Raising a lower bound with batches of operators: 6 electrons in 5 orbitals of maleimide with its N–H10 bond stretched to 1.45 Å

Maleimide (C₄H₃NO₂, SMILES O=C1C=CC(=O)N1, with its heavy atoms numbered from the left), with its N–H10 bond stretched from 1.01 to 1.45 Å. Bond lengths in Å: C2–N 1.38. We keep 6 electrons in 5 localized RHF/6-31G orbitals, and freeze the other 44. Filled in the mean field: 1 = σ(C2–N), 2 = σ(N–H10), 3 = p(N). Empty: 4 = σ*(N–H10), 5 = σ*(C2–N).

Let a_p and b_p remove an up and a down electron from orbital p, and E_pq = a_p†a_q + b_p†b_q. Then H = Σ h_pq E_pq + ½ Σ (pq|rs) (E_pq E_rs − δ_qr E_ps) is defined by these rounded integrals, with h_pq = h_qp and (pq|rs) = (qp|rs) = (rs|pq). Any others are set to zero. That can drop small repulsion integrals, apart from their mean field, which we add to h. With that and the rounding, this H is only a model of the active space. Energies are in millihartree.
h11 = −3675, h22 = −3181, h33 = −3079, h44 = −2391, h55 = −2366, h12 = −227, h14 = 46, h15 = 444, h24 = −586, h25 = 60, h45 = −22
(11|11) = 776, (11|22) = 447, (11|33) = 545, (11|44) = 396, (11|55) = 691, (22|22) = 644, (22|33) = 494, (22|44) = 577, (22|55) = 424, (33|33) = 586, (33|44) = 423, (33|55) = 502, (44|44) = 607, (44|55) = 375, (55|55) = 677
(12|12) = 22, (13|13) = 53, (14|14) = 22, (15|15) = 166, (23|23) = 47, (24|24) = 166, (25|25) = 21, (34|34) = 17, (35|35) = 23, (45|45) = 17
(11|12) = 31, (11|14) = −34, (11|15) = −48, (11|24) = 130, (11|25) = −39, (11|45) = 8, (22|12) = 23, (22|14) = 24, (22|15) = −106, (22|24) = 84, (22|25) = 4, (22|45) = 8, (33|12) = 26, (33|14) = −14, (33|15) = −113, (33|24) = 140, (33|25) = −9, (33|45) = 20, (44|12) = 7, (44|14) = 26, (44|15) = −91, (44|24) = −9, (44|25) = 6, (44|45) = 9, (55|12) = 21, (55|14) = −30, (55|15) = −9, (55|24) = 124, (55|25) = −31, (55|45) = 8
(12|14) = 13, (12|15) = −18, (12|24) = 23, (12|25) = −17, (12|45) = −12, (13|23) = 27, (13|34) = 9, (13|35) = −24, (14|24) = −15, (14|25) = −9, (14|45) = −14, (15|24) = −54, (15|25) = −4, (15|45) = −17, (23|34) = 25, (23|35) = −13, (24|25) = −6, (24|45) = 11, (25|45) = 15, (34|35) = −5

E₀ is the lowest energy of this finite-basis H for 6 electrons with total spin 0. ⟨H⟩ is linear in the moments γ_pq = ⟨E_pq⟩ and Γ(pq|rs) = ⟨E_pq E_rs⟩ − δ_qr γ_ps, the spin-free one- and two-electron reduced density matrices (RDMs). As H is real, we can take the state to be real, with γ_pq = γ_qp and Γ(pq|rs) = Γ(rs|pq) = Γ(qp|sr). Minimizing ⟨H⟩ over all values of the moments that meet a chosen set of necessary conditions is a semidefinite program, and gives a lower bound (the variational 2-RDM method, or bootstrap).

Our operators are the excitations E_pq, the triplet excitations M_pq = √6 b_p†a_q, the singlet pairs S_pq = b_q a_p + b_p a_q, the triplet pairs T_pq = √6 a_q a_p, the hole pairs S† and T†, and c_p = √2 a_p and c†. The square roots only clear fractions. Averaging a state over all directions of its spin leaves γ and Γ unchanged, so we always do so, for trial states too. Then γ and Γ determine the averages of our operators' products.

The N-representability conditions that we impose are:
- Sum rules, two for the number of electrons and one for the total spin: Σ γ_pp = 6, Σ_r Γ(pq|rr) = 5γ_pq and Σ_r Γ(pr|rq) = −γ_pq.
- Box bounds: 0 ≤ γ_pp ≤ 2, 0 ≤ Γ(pp|qq) ≤ 4, and any other γ is within ±1 and Γ within ±2.
- ⟨A†A⟩ ≥ 0 for each single operator A above.
- The square O†O has ⟨O†O⟩ ≥ 0 for every real combination O of the operators in a chosen basis, so that their moment matrix ⟨A†B⟩ is positive semidefinite. It has a block for each type of operator, and the constant 1 counts as type E. Complete blocks give the P (S, T), Q (S†, T†) and G (E, M) conditions.

This H is small enough to diagonalize, so we do that first. To make a trial state, we take the main kets of the exact lowest state, and optimize and round their amplitudes. This trial state, which we don't normalize, gives an upper bound. In its kets, pq creates the singlet pair a_p†b_q† + a_q†b_p†, and pp creates a_p†b_p†.
ψ = 500|11 22 33⟩ − 76|11 33 44⟩ − 35|22 33 55⟩ − 12|12 33 44⟩ + 11|15 24 33⟩ − 10|11 24 33⟩ − 6|11 22 44⟩ − 6|11 22 55⟩ − 6|22 33 44⟩ + 6|33 44 55⟩ − 4|11 33 55⟩ + 3|11 33 45⟩ − 3|12 33 55⟩ + 3|14 25 33⟩ + 2|11 25 33⟩
Its energy is U ≈ −12206.443, and its correlation energy, counted from its first ket, is 42. The orbitals hold 1.99, 1.95, 2.00, 0.05 and 0.01 electrons. By the gap we mean U minus the lower bound, and by a gain or loss a rise or fall of the lower bound. We also solve with complete blocks beforehand, and use that bound and E₀ to judge our progress and decide when to stop.

We start from 50 operators, and add 3 by a quick search that, after each solve, takes the candidate with the highest estimated gain per operator. That gives this basis:
Complete blocks: S, S†, T, T†
Block E: E15, E24, E42
The bound is then −12221.74.

For a large molecule, one solve for each operator is too slow, so here we add batches of up to 6. A candidate is an operator or small group that would give its block a negative eigenvalue at the minimizer, and its square is that of the lowest eigenvector. In each round we shortlist up to 80 candidates, by cheap estimates that use ψ. Choices are made before rounding, and ties or very near ties are broken arbitrarily. Gains, losses and computed bounds follow from the rounded gaps, so a very small gain or loss shows as zero. Moments, matrix entries, weights and other diagnostics are each rounded from unrounded values, so they can disagree in the last digits, or show as zero when small. Numbers are computed in floating point unless they are called proved. Proved bounds are rounded outwards, and the windows between them come from the printed numbers, as do percentages. By the minimizer we mean the optimal moments, taken near their analytic centre if they aren't unique.

If a square averages to −v at the minimizer, forcing it up to zero should raise the bound by about kv²/2, where k is its stiffness. A new operator often gains more than that, since it allows other squares too. One extra solve gives the stiffness of every square: 1/k = gᵀ(∇²Φ)⁻¹g, where g is the gradient of that average with respect to the independent moments, and Φ = −μ Σ log det is the interior-point solver's barrier, summed over the blocks and scalar inequalities, at the central path's point with μ = gap/200.

Candidates can overlap, if they push the minimizer the same way. With C_ij = g_iᵀ(∇²Φ)⁻¹g_j, the overlap of two is C_ij/√(C_ii C_jj), and a batch's joint estimate is the maximum of w·v − wᵀCw/2 over weights w ≥ 0. We fill batches in several ways: by violation per operator, by estimate per operator, by whatever adds most to the joint estimate per operator, and by estimate within each of the two most promising blocks, if that gives a full batch that is new. To offset the factors √6, we divide the violations in blocks M, T and T† by 3 before comparing them. We then solve again for each batch and keep the best. The gains of single candidates and pairs are shown only for comparison, and the pairs are mostly those with the lowest and highest overlaps.

Round 1. The gap is 15.30.
The candidates in any of the batches:
add | lowest eigenvector of the enlarged matrix | eigenvalue −v | eigenvector's square in ψ | k | kv²/2 | gain
1 | 0.7 E15 − 0.7 E24 − 0.2 E42 − 0.07 | −0.0042 | 0.019 | 26000 | 0.23 | 0.34
E11 | 0.7 E24 − 0.7 E15 + 0.2 E42 + 0.04 E11 | −0.0056 | 0.019 | 17000 | 0.27 | 0.44
E12 | E15 − 0.2 E24 − 0.1 E42 + 0.08 E12 | −0.00016 | 0.022 | 390000 | <0.01 | 0.04
E21 | E15 − 0.2 E24 − 0.1 E42 − 0.08 E21 | −0.00025 | 0.022 | 340000 | 0.01 | 0.04
E22 | 0.8 E15 − 0.6 E24 − 0.2 E42 − 0.04 E22 | −0.0055 | 0.021 | 19000 | 0.29 | 0.47
E33 | 0.7 E15 − 0.7 E24 − 0.2 E42 − 0.03 E33 | −0.0043 | 0.020 | 25000 | 0.23 | 0.35
E41 | 0.9 E15 − 0.4 E24 − 0.2 E42 + 0.013 E41 | −0.00023 | 0.022 | 370000 | 0.01 | 0.03
E51 | 0.7 E15 − 0.7 E24 − 0.2 E42 + 0.1 E51 | −0.046 | 0.017 | 8600 | 9.1 | 9.77
E54 | E15 − 0.2 E24 − 0.1 E42 − 0.03 E54 | −0.000031 | 0.022 | 520000 | <0.01 | 0.00
E55 | 0.8 E24 − 0.4 E15 − 0.3 E55 + 0.2 E42 | −0.0057 | 0.013 | 12000 | 0.19 | 0.44
M11, M22 | 0.7 M11 + 0.7 M22 | −0.020 | 0.0042 | 5100 | 1.0 | 0.99
M15, M51 | M15 − 0.1 M51 | −0.0043 | 0.011 | 9400 | 0.09 | 0.21
M44, M55 | 0.7 M44 + 0.7 M55 | −0.020 | 0.0042 | 3300 | 0.66 | 0.87
Some pairs of them:
one | other | overlap | gain from both
1 | E11 | 0.99 | 0.70
1 | E33 | 1.00 | 0.37
E12 | E21 | 0.60 | 0.10
E12 | E51 | −0.41 | 9.90
The batches:
filled by | candidates | sum of estimates | joint estimate | gain
most violated | E51; E55; E11; E22; E33; 1 | 10.31 | 9.0 | 11.66
highest estimates | E51; M11, M22; M44, M55; E22 | 11.05 | 9.1 | 11.34
best joint estimate | E51; E12; E41; E21; E22; E54 | 9.41 | 11 | 11.54
block M only | M11, M22; M44, M55; M15, M51 | 1.75 | 1.5 | 2.14
We keep the constant, E11, E22, E33, E51 and E55.

The dual solution is a certificate: it writes ⟨H⟩ as the bound plus nonnegative terms, such as weighted squares. A term's slack is its value in ψ, so the slacks add up to the gap and show where the bound, or ψ, falls short. In a tight certificate, an operator's square can therefore have a large weight only if the operator nearly annihilates ψ. A certificate's split into squares isn't unique, so squares that we quote in different places can come from different splits.

Round 2. The gap is 3.64.
Terms with most slack, taking at most one from each block: the square of S14† + 0.77 S12† − 0.27 S15† + 0.24 S33† + … with weight 56 has 0.8; the square of S45 + 0.97 S25 − 0.49 S15 − 0.44 S55 + … with weight 41 has 0.6.
The off-diagonal moments that lower the minimizer's energy most, relative to ψ, are Γ(15|15) = −0.155 (−0.139 in ψ; coefficient 166 in ⟨H⟩, counting every term with this moment), Γ(14|25) = 0.07 (−0.02 in ψ; coefficient −18 in ⟨H⟩), Γ(11|25) = 0.029 (0.015 in ψ; coefficient −78 in ⟨H⟩) and Γ(11|24) = −0.070 (−0.066 in ψ; coefficient 260 in ⟨H⟩).
The candidates in any of the batches:
add | eigenvector | −v | in ψ | k | kv²/2 | gain
E12 | 0.9 E15 − 0.3 E24 + 0.08 E51 − 0.04 E12 + … | −0.000020 | 0.00041 | 3300000 | <0.01 | 0.01
E14 | 0.8 E24 − 0.6 E14 + 0.1 E42 − 0.2 + … | −0.00059 | 0.0018 | 20000 | <0.01 | 0.02
E21 | E24 + 0.2 E15 + 0.1 E42 − 0.05 E21 + … | −0.000061 | 0.0013 | 810000 | <0.01 | 0.01
E25 | 0.8 E25 − 0.5 E24 + 0.4 E15 − 0.1 E42 + … | −0.0028 | 0.0012 | 13000 | 0.05 | 0.09
E41 | E24 + 0.2 E42 − 0.03 E41 − 0.05 + … | −0.0018 | 0.00044 | 190000 | 0.31 | 0.40
E52 | 0.9 E24 + 0.5 E15 − 0.014 E52 − 0.2 + … | −0.00036 | 0.0011 | 530000 | 0.03 | 0.08
M11, M22 | 0.7 M22 + 0.7 M11 | −0.010 | 0.0042 | 9500 | 0.48 | 0.35
M13, M31 | M31 + 0.3 M13 | −0.00017 | 0.0012 | 11000 | <0.01 | 0.01
M15, M24, M42, M51 | 0.7 M15 − 0.7 M24 + 0.1 M42 − 0.08 M51 | −0.030 | 0.0081 | 440 | 0.20 | 0.32
M15, M42, M51 | M15 − 0.08 M51 + 0.04 M42 | −0.0071 | 0.0059 | 12000 | 0.30 | 0.31
M22, M55 | 0.8 M55 − 0.6 M22 | −0.011 | 0.0060 | 7400 | 0.45 | 0.31
M44, M55 | 0.8 M55 + 0.7 M44 | −0.0086 | 0.0041 | 7900 | 0.29 | 0.34
Some pairs of them:
one | other | overlap | gain from both
E21 | E52 | 0.53 | 0.08
M11, M22 | M44, M55 | 0.71 | 0.54
M13, M31 | M15, M42, M51 | −0.22 | 0.31
M13, M31 | M22, M55 | 0.08 | 0.31
The batches:
filled by | candidates | sum of estimates | joint estimate | gain
most violated | E25; M15, M24, M42, M51; E41 | 0.56 | 0.55 | 0.76
highest estimates | E41; M11, M22; M44, M55; E25 | 1.13 | 0.60 | 0.84
best joint estimate | E41; M22, M55; M15, M42, M51 | 1.06 | 0.91 | 0.82
block M only | M11, M22; M44, M55; M13, M31 | 0.77 | 0.46 | 0.54
block E only | E41; E25; E52; E14; E21; E12 | 0.39 | 0.31 | 0.73
We keep E25, E41, M11, M22, M44 and M55.

Round 3. The gap is 2.796.
Slack in each block or other part of the certificate, leaving out any that rounds to zero: E 0.27, M 0.31, S 0.62, S† 0.93, T† 0.67.
The candidates in any of the batches:
add | eigenvector | −v | in ψ | k | kv²/2 | gain
E12, E21, E45, E54 | 0.6 E45 + 0.6 E12 − 0.4 E21 − 0.3 E54 + … | −0.011 | 0.0074 | 3300 | 0.20 | 0.311
E14 | 0.9 E15 + 0.3 E24 − 0.3 E14 − 0.2 + … | −0.00054 | 0.00051 | 96000 | 0.014 | 0.066
E52 | 0.7 E24 + 0.6 E15 − 0.014 E52 − 0.3 + … | −0.00032 | 0.00040 | 510000 | 0.026 | 0.071
M12 | 0.5 M11 − 0.5 M44 + 0.4 M55 − 0.4 M12 + … | −0.0018 | 0.0066 | 5100 | 0.008 | 0.036
M21 | 0.7 M55 − 0.5 M22 + 0.4 M11 + 0.1 M21 + … | −0.00067 | 0.0021 | 11000 | 0.002 | 0.021
M24 | 0.5 M44 − 0.5 M11 − 0.5 M22 + 0.2 M24 + … | −0.0027 | 0.0060 | 16000 | 0.058 | 0.080
M42 | 0.5 M22 + 0.5 M11 − 0.5 M44 − 0.024 M42 + … | −0.0026 | 0.0061 | 21000 | 0.071 | 0.080
M45 | 0.6 M55 + 0.5 M11 − 0.4 M44 + 0.4 M45 + … | −0.00075 | 0.0060 | 5000 | 0.001 | 0.012
M52 | 0.8 M55 − 0.6 M22 − 0.2 M11 − 0.013 M52 + … | −0.00094 | 0.0064 | 34000 | 0.015 | 0.031
Some pairs of them:
one | other | overlap | gain from both
E12, E21, E45, E54 | M45 | −0.20 | 0.331
M12 | M45 | 0.76 | 0.039
M24 | M42 | 0.93 | 0.085
M42 | M52 | 0.03 | 0.111
The batches:
filled by | candidates | sum of estimates | joint estimate | gain
most violated | E12, E21, E45, E54; M24; M42 | 0.329 | 0.29 | 0.404
highest estimates | M42; M24; E12, E21, E45, E54 | 0.329 | 0.29 | 0.404
best joint estimate | M42; E12, E21, E45, E54; E52 | 0.297 | 0.32 | 0.473
block E only | E12, E21, E45, E54; E52; E14 | 0.240 | 0.23 | 0.411
block M only | M42; M24; M52; M12; M21; M45 | 0.155 | 0.088 | 0.196
We keep E12, E21, E45, E52, E54 and M42.

Round 4. The gap is 2.323.
Terms with most slack: the square of S12† + 0.69 S14† + 0.43 S33† + 0.35 S22† + … with weight 49 has 0.5; the square of S45 − 0.54 S15 + 0.47 S25 − 0.32 S55 + … with weight 51 has 0.31.
Off the diagonal, the energy is lowered most by Γ(11|25) = 0.035 (0.015 in ψ; coefficient −78 in ⟨H⟩), Γ(15|15) = −0.148 (−0.139 in ψ; coefficient 166 in ⟨H⟩), Γ(14|25) = 0.05 (−0.02 in ψ; coefficient −18 in ⟨H⟩) and Γ(11|24) = −0.069 (−0.066 in ψ; coefficient 260 in ⟨H⟩).
The candidates in any of the batches:
add | eigenvector | −v | in ψ | k | kv²/2 | gain
E14 | 0.7 E15 + 0.4 E24 + 0.4 E25 − 0.4 E14 + … | −0.00042 | 0.0018 | 44000 | 0.004 | 0.012
M12 | 0.5 M44 − 0.5 M55 − 0.5 M11 + 0.3 M12 + … | −0.00093 | 0.0044 | 8700 | 0.004 | 0.015
M15, M24, M51 | 0.7 M15 − 0.7 M24 + 0.1 M42 − 0.07 M51 + … | −0.041 | 0.0060 | 780 | 0.66 | 0.653
M21 | 0.5 M55 − 0.5 M22 − 0.5 M44 + 0.1 M21 + … | −0.0020 | 0.0015 | 11000 | 0.022 | 0.058
M52 | 0.8 M55 − 0.7 M22 − 0.07 M11 − 0.012 M52 + … | −0.00090 | 0.0053 | 33000 | 0.013 | 0.031
Some pairs of them:
one | other | overlap | gain from both
E14 | M52 | −0.03 | 0.044
M12 | M21 | 0.65 | 0.064
M15, M24, M51 | M21 | −0.31 | 0.697
M21 | M52 | 0.40 | 0.099
The batches:
filled by | candidates | sum of estimates | joint estimate | gain
most violated | M15, M24, M51; M21; E14; M12 | 0.690 | 0.84 | 0.991
highest estimates | M15, M24, M51; M21; M52; E14 | 0.699 | 0.84 | 1.025
best joint estimate | M15, M24, M51; M21; E14; M52 | 0.699 | 0.84 | 1.025
block M only | M15, M24, M51; M21; M52; M12 | 0.699 | 0.82 | 0.753
We keep E14, M15, M21, M24, M51 and M52. Since E14 puts an electron into the nearly full σ(C2–N), it nearly annihilates ψ, and its square averages to only 0.0019 there. The new certificate has E14 in the square of E14 − E11 + 0.24 E12 + 3.2 + …, with weight 42, and its cross terms with E14 supply 20 of the coefficient 26 of Γ(12|41) in ⟨H⟩.

With 24 operators added, the bound is −12207.741 and the gap is 1.298. We stop here, because little is left to gain in this way.

To judge what completing one block would gain, we can add up kv²/2 over the negative eigenvectors that it would have at the last minimizer:
block | lowest eigenvalue | Σ kv²/2 | gain
E | −0.00048 | 0.006 | 0.015
M | −0.0045 | 0.083 | 0.163
Completing every block, which gives all of P, Q and G, would leave a gap of 1.125. Adding the T1 and T2 conditions as well, ⟨O†O + OO†⟩ ≥ 0 for every cubic O, would leave 0.143.

The sum-of-squares certificate for the conditions that we chose, rounded to rational numbers and verified in exact arithmetic, proves E₀ ≥ −12207.742. These are some of its main squares:
weight | operator | slack
595 | E15 − 0.11 E24 − 0.08 E11 + 0.22 + … | 0.10
290 | E11 + 0.96 E55 + 0.36 E24 − 2.65 + … | 0.36
244 | E24 + 0.19 E12 + 0.19 E33 − 0.47 + … | 0.18
90 | S55 + 0.12 S44 + 0.11 S24 − 0.1 S15 + … | 0.05
63 | S22† + 0.35 S24† + 0.29 S11† − 0.19 S15† + … | 0.03
46 | S44 − 0.44 S24 − 0.17 S45 + 0.14 S22 + … | 0.06
Since E15 takes an electron from the nearly empty σ*(C2–N), it nearly annihilates ψ, and its square averages to only 0.013 there.
The sum E11 + E55 counts the electrons in σ(C2–N) and σ*(C2–N) together, and that number fluctuates much less than its parts: its variance is 0.0026 in ψ, against 0.023 for E11 alone.
To see why S44 and S22 go together, note that S44|11 33 44⟩ = S22|11 22 33⟩. These kets have amplitudes −76 and 500 in ψ, so they cancel in S44 + 0.15 S22. Its square averages to 0.0056 in ψ, against 0.10 for S44 alone.

With the trial state, we have proved −12207.742 ≤ E₀ ≤ −12206.443, a window of 1.299, or 3.1% of ψ's correlation energy. Our earlier diagonalization gave E₀ ≈ −12206.585, so the lower bound is off by 1.157 and the upper by 0.142.